Density-matrix bounds for dimethylberyllium (CH₃BeCH₃) as its Be–C bonds stretch, (4e, 6o)

The model geometry is D3d, with these bond lengths in Å: each Be–C 1.72; C1–H1, C1–H2, C1–H3, C2–H4, C2–H5, C2–H6 1.09. Angles: C1–Be–C2 180°, H1–C1–Be 114°. Dihedrals: H1–C1–C2–H4 60°, H3–C1–C2–H4 180°. From there Be–C1 and Be–C2 are set to r = 1.5, 1.72, 2.1, 2.5, 2.9, 3.4 and 4.3 Å, the pieces moving rigidly. At each point H is the Coulomb Hamiltonian of 4 electrons in the 6 natural orbitals of a ¹Ag CASSCF/def2-SVP solution, with 9 inner orbitals (4 ag, 1 bg, 1 au, 3 bu) kept full. This finite model is defined by its integrals in double precision, and its lower bounds say nothing about the continuum.

Orbitals at 1.72 Å (C2h labels; main atomic weights):
1 (bu): σ(Be–C); C 2p 65%, C 2s 23%
2 (ag): σ(Be–C); C 2p 52%, Be 2s 35%
3 (ag): σ*(Be–C); Be 2s 57%, C 2p 21%, non-valence 10%
4 (bu): σ*(Be–C); Be 2p 72%, non-valence 18%
5 (au): mixed; Be 2p 65%, H2/H3/H4/H6 1s 15%, non-valence 14%
6 (bu): mixed; Be 2p 65%, H1/H5 1s 10%, non-valence 14%

E(r) is H's lowest singlet eigenvalue, in millihartree (mEh) from −93.795 hartree. The correlation energy will mean its depth below the restricted Hartree–Fock solution of H that is reached from Φ, the closed-shell determinant of these orbitals with most weight in that state. How do the lower bounds hold up along this path, and do MP2 or coupled cluster fall below them?

Energy bounds are rounded outwards (lower ones down, upper ones up), and MP2, CCSD and CCSD(T) energies towards E. The bounds' gaps, and the percentages that follow, come from the printed numbers, and are rounded up where marked ≤.

⟨H⟩ is linear in the one- and two-electron density matrices (the moments), so its minimum under conditions that every state obeys is a lower bound, here certified in interval arithmetic. The minimizing moments are called the optimum. With annihilators a, occupations n = a†a and their total N, ⟨B†B⟩ ≥ 0 for any linear combination B of monomials aa (D), a†a† (Q) or a†a (G). For aaa (T1) or a†aa (T2), the three-electron terms cancel in ⟨B†B + BB†⟩ ≥ 0. The moments are spin-invariant, and obey the sum rules ⟨X(N − 4)⟩ = ⟨XS_z⟩ = 0 for X = 1 or a†a.

Full CI gives the trial state Ψ (¹Ag), which is numerically exact, so the gaps below are the lower bounds' own slack.
r | natural occupations | weight of Φ | correlation energy | E ≤
1.5 Å | 1.99 1.99 0.01 0.01 0.00 0.00 | 0.99 | 24.0 | 8.348
1.72 Å | 1.98 1.98 0.02 0.01 0.00 0.00 | 0.98 | 28.5 | −28.811
2.1 Å | 1.96 1.95 0.05 0.03 0.01 0.01 | 0.96 | 41.6 | 19.534
2.5 Å | 1.91 1.87 0.14 0.06 0.01 0.01 | 0.89 | 64.6 | 97.648
2.9 Å | 1.85 1.58 0.41 0.10 0.03 0.03 | 0.73 | 104 | 154.986
3.4 Å | 1.80 1.13 0.87 0.08 0.07 0.07 | 0.50 | 188 | 176.518
4.3 Å | 1.80 1.01 0.99 0.07 0.07 0.07 | 0.45 | 290 | 176.392

Lower bounds, with each gap as a share of the correlation energy:
r | DQ | DQG | DQG+T1 | DQG+T1+T2
1.5 Å | −1.36 (40%) | 7.844 (2.1%) | 8.253 (0.40%) | 8.345 (0.013%)
1.72 Å | −40.93 (43%) | −29.444 (2.2%) | −28.946 (0.47%) | −28.813 (≤ 0.0071%)
2.1 Å | 0.74 (45%) | 18.284 (3.0%) | 19.165 (0.89%) | 19.531 (0.0072%)
2.5 Å | 72.1 (40%) | 95.36 (3.5%) | 96.678 (1.5%) | 97.639 (0.014%)
2.9 Å | 70.0 (82%) | 151.53 (3.3%) | 153.328 (1.6%) | 154.964 (0.021%)
3.4 Å | 52.3 (66%) | 174.932 (0.84%) | 175.533 (0.52%) | 176.513 (0.0027%)
4.3 Å | 59.1 (40%) | 176.323 (0.024%) | 176.369 (0.0079%) | 176.391 (≤ 0.00035%)
mean seconds | 0.02 | 0.04 | 0.06 | 0.3

Next is the DQG optimum, uncertified. An eigenvalue is the least value of a condition's mean square over B with coefficients of norm 1 (– if above −10⁻⁵).
r | DQG gap | largest difference from Ψ's occupations | T1 eigenvalue | T2 eigenvalue | gap closed by T1
1.5 Å | 0.504 | 0.0012 | −0.00087 | −0.0019 | 81%
1.72 Å | 0.633 | 0.0020 | −0.0012 | −0.0026 | 79%
2.1 Å | 1.250 | 0.0057 | −0.0022 | −0.0075 | 70%
2.5 Å | 2.288 | 0.012 | −0.0050 | −0.012 | 58%
2.9 Å | 3.456 | 0.020 | −0.010 | −0.022 | 52%
3.4 Å | 1.586 | 0.029 | −0.0091 | −0.030 | 38%
4.3 Å | 0.069 | 0.0023 | −0.0034 | −0.0066 | 67%

At 1.72 Å, Ψ has the leading weights |220000⟩ 0.981, |111100⟩ 0.0066, |022000⟩ 0.0044 (digits are occupations of that point's natural orbitals, in order). The DQG optimum violates T2, for example on orbitals 1, 2 [σ(Be–C)] and 3, 4 [σ*(Be–C)]. Take B₁ = a†₄↑a₂↑a₁↑, B₂ = a†₂↓a₄↓a₁↑ and B₃ = a†₂↓a₃↓a₂↑ (braces are anticommutators).
rounded mean of | Ψ | DQG
{B₁†, B₁} = n₁↑n₂↑(1−n₄↑) + (1−n₁↑)(1−n₂↑)n₄↑ = n₄↑ + n₁↑n₂↑ − n₁↑n₄↑ − n₂↑n₄↑ | 0.9811 | 0.9829
{B₂†, B₂} = n₁↑(1−n₂↓)n₄↓ + (1−n₁↑)n₂↓(1−n₄↓) | 0.0054 | 0.0057
{B₃†, B₃} = n₂↑(1−n₂↓)n₃↓ + (1−n₂↑)n₂↓(1−n₃↓) | 0.0037 | 0.0021
{B₁†, B₂} = [n₁↑ + (1−n₁↑)]a†₂↑a†₂↓a₄↓a₄↑ = a†₂↑a†₂↓a₄↓a₄↑ | −0.0262 | −0.0278
{B₁†, B₃} = [n₂↑ + (1−n₂↑)]a†₁↑a†₂↓a₄↑a₃↓ = a†₁↑a†₂↓a₄↑a₃↓ | −0.0423 | −0.0424
{B₂†, B₃} = [(1−n₂↓) + n₂↓]a†₁↑a†₄↓a₃↓a₂↑ = a†₁↑a†₄↓a₃↓a₂↑ | 0.0039 | 0.0037
For B = B₁ − 9B₂ + 21B₃, the last column gives ⟨B†B + BB†⟩ = 0.9829 + 81×0.0057 + 441×0.0021 + 18×0.0278 − 42×0.0424 − 378×0.0037 = −0.3083, against 0.2710 in Ψ. Alone, this 3×3 block gives E ≥ −29.320, closing 20% of the gap.

That optimum also violates T1, for example on orbitals 1, 2 [σ(Be–C)] and 3, 4 [σ*(Be–C)]. Take B₁ = a₂↓a₂↑a₁↑, B₂ = a₄↓a₄↑a₁↑ and B₃ = a₃↓a₃↑a₁↑.
rounded mean of | Ψ | DQG
{B₁†, B₁} = n₁↑n₂↑n₂↓ + (1−n₁↑)(1−n₂↑)(1−n₂↓) = 1 − n₁↑ − n₂↑ − n₂↓ + n₁↑n₂↑ + n₁↑n₂↓ + n₂↑n₂↓ | 0.98106 | 0.98492
{B₂†, B₂} = n₁↑n₄↑n₄↓ + (1−n₁↑)(1−n₄↑)(1−n₄↓) | 0.00539 | 0.00646
{B₃†, B₃} = n₁↑n₃↑n₃↓ + (1−n₁↑)(1−n₃↑)(1−n₃↓) | 0.00413 | 0.00342
{B₁†, B₂} = [n₁↑ + (1−n₁↑)]a†₂↑a†₂↓a₄↓a₄↑ = a†₂↑a†₂↓a₄↓a₄↑ | −0.02622 | −0.02775
{B₁†, B₃} = [n₁↑ + (1−n₁↑)]a†₂↑a†₂↓a₃↓a₃↑ = a†₂↑a†₂↓a₃↓a₃↑ | −0.05096 | −0.05467
{B₂†, B₃} = [n₁↑ + (1−n₁↑)]a†₄↑a†₄↓a₃↓a₃↑ = a†₄↑a†₄↓a₃↓a₃↑ | 0.00365 | 0.00372
For B = B₁ − 6B₂ + 17B₃, the last column gives ⟨B†B + BB†⟩ = 0.98492 + 36×0.00646 + 289×0.00342 + 12×0.02775 − 34×0.05467 − 204×0.00372 = −0.07880, against 0.20607 in Ψ. Alone, this 3×3 block gives E ≥ −29.422, closing 3.5% of the gap.

At 2.9 Å, where the DQG gap is largest in mEh, Ψ has the leading weights |220000⟩ 0.725, |202000⟩ 0.155, |111100⟩ 0.069. The DQG optimum violates T2, for example on orbitals 1, 2 [σ(Be–C)] and 3, 4 [σ*(Be–C)]. Take B₁ = a†₄↓a₄↑a₁↑ and B₂ = a†₄↓a₃↑a₂↑.
rounded mean of | Ψ | DQG
{B₁†, B₁} = n₁↑n₄↑(1−n₄↓) + (1−n₁↑)(1−n₄↑)n₄↓ = n₄↓ + n₁↑n₄↑ − n₁↑n₄↓ − n₄↑n₄↓ | 0.046 | 0.043
{B₂†, B₂} = n₂↑n₃↑(1−n₄↓) + (1−n₂↑)(1−n₃↑)n₄↓ | 0.006 | 0.004
{B₁†, B₂} = [(1−n₄↓) + n₄↓]a†₁↑a†₄↑a₃↑a₂↑ = a†₁↑a†₄↑a₃↑a₂↑ | −0.015 | −0.022
In the last column the cross term's size exceeds the Cauchy–Schwarz limit √(0.043×0.004) = 0.013. For B = B₁ + 2B₂, ⟨B†B + BB†⟩ = 0.043 + 4×0.004 − 4×0.022 = −0.029, against 0.010 in Ψ. Alone, this 2×2 block gives E ≥ 151.86, closing 9.5% of the gap.

That optimum also violates T1, for example on orbitals 1, 2 [σ(Be–C)] and 3 [σ*(Be–C)]. Take B₁ = a₂↓a₂↑a₁↑ and B₂ = a₃↓a₃↑a₁↑.
rounded mean of | Ψ | DQG
{B₁†, B₁} = n₁↑n₂↑n₂↓ + (1−n₁↑)(1−n₂↑)(1−n₂↓) = 1 − n₁↑ − n₂↑ − n₂↓ + n₁↑n₂↑ + n₁↑n₂↓ + n₂↑n₂↓ | 0.737 | 0.776
{B₂†, B₂} = n₁↑n₃↑n₃↓ + (1−n₁↑)(1−n₃↑)(1−n₃↓) | 0.182 | 0.152
{B₁†, B₂} = [n₁↑ + (1−n₁↑)]a†₂↑a†₂↓a₃↓a₃↑ = a†₂↑a†₂↓a₃↓a₃↑ | −0.350 | −0.351
In the last column the cross term's size exceeds the Cauchy–Schwarz limit √(0.776×0.152) = 0.343. For B = B₁ + 2B₂, ⟨B†B + BB†⟩ = 0.776 + 4×0.152 − 4×0.351 = −0.020, against 0.065 in Ψ. Alone, this 2×2 block gives E ≥ 151.56, closing 0.9% of the gap.

At 4.3 Å, Ψ has the leading weights |220000⟩ 0.454, |202000⟩ 0.444, |020200⟩ 0.017. The DQG optimum violates T1, for example on orbitals 1 [Be 2s] and 2, 3 [nonbonding]. Take B₁ = a₂↑a₁↓a₁↑ and B₂ = a₃↓a₃↑a₂↑.
rounded mean of | Ψ | DQG
{B₁†, B₁} = n₁↑n₁↓n₂↑ + (1−n₁↑)(1−n₁↓)(1−n₂↑) = 1 − n₁↑ − n₁↓ − n₂↑ + n₁↑n₁↓ + n₁↑n₂↑ + n₁↓n₂↑ | 0.5038 | 0.4918
{B₂†, B₂} = n₂↑n₃↑n₃↓ + (1−n₂↑)(1−n₃↑)(1−n₃↓) | 0.0002 | −0.0001
{B₁†, B₂} = [n₂↑ + (1−n₂↑)]a†₁↑a†₁↓a₃↓a₃↑ = a†₁↑a†₁↓a₃↓a₃↑ | 0.0013 | −0.0346
The last column's −0.0001 for B₂ is already impossible, and the cross term makes it worse. For B = B₁ + 9B₂, ⟨B†B + BB†⟩ = 0.4918 − 81×0.0001 − 18×0.0346 = −0.1391, against 0.5434 in Ψ. Alone, this 2×2 block gives E ≥ 176.325, closing 2.9% of the gap.

MP2, CCSD (iterated from the CISD amplitudes) and CCSD(T) are floating-point values for the same H, on the restricted Hartree–Fock solution that Φ relaxes to. A value below a lower bound is marked with the first rung that shows it. Unmarked values lie above E.
r | HOMO–LUMO gap (hartree) | MP2 | CCSD | CCSD(T)
1.5 Å | 0.92 | 15.1 | 8.408 | 8.369
1.72 Å | 0.78 | −19.9 | −28.711 | −28.770
2.1 Å | 0.57 | 35.5 | 19.95 | 19.730
2.5 Å | 0.46 | 127.3 | 99.37 | 98.54
2.9 Å | 0.32 | 210.3 | 160.5 | 157.2
3.4 Å | 0.21 | 283.3 | 181.2 | 169.7 < DQG
4.3 Å | 0.09 | 147.2 < DQG | 177.75 | 168.8 < DQG
CCSD(T) is below this H's exact energy at 3.4 Å and 4.3 Å, at 4.3 Å by at least 176.391 − 168.8 = 7.591 mEh (2.6% of the correlation energy). MP2 is below this H's exact energy at 4.3 Å, by at least 176.391 − 147.2 = 29.191 mEh (10% of the correlation energy).

One point's lower bound and another's upper bound enclose E(4.3 Å) − E(1.72 Å), which the trial energies put at 205.203.
conditions | at least | at most | width over that
DQG | 176.323 − (−28.811) = 205.134 | 176.392 − (−29.444) = 205.836 | 0.34%
DQG+T1 | 176.369 − (−28.811) = 205.18 | 176.392 − (−28.946) = 205.338 | 0.077%
DQG+T1+T2 | 176.391 − (−28.811) = 205.202 | 176.392 − (−28.813) = 205.205 | 0.0015%
DQ proves that 1.72 Å is the lowest of these points in this orbital space.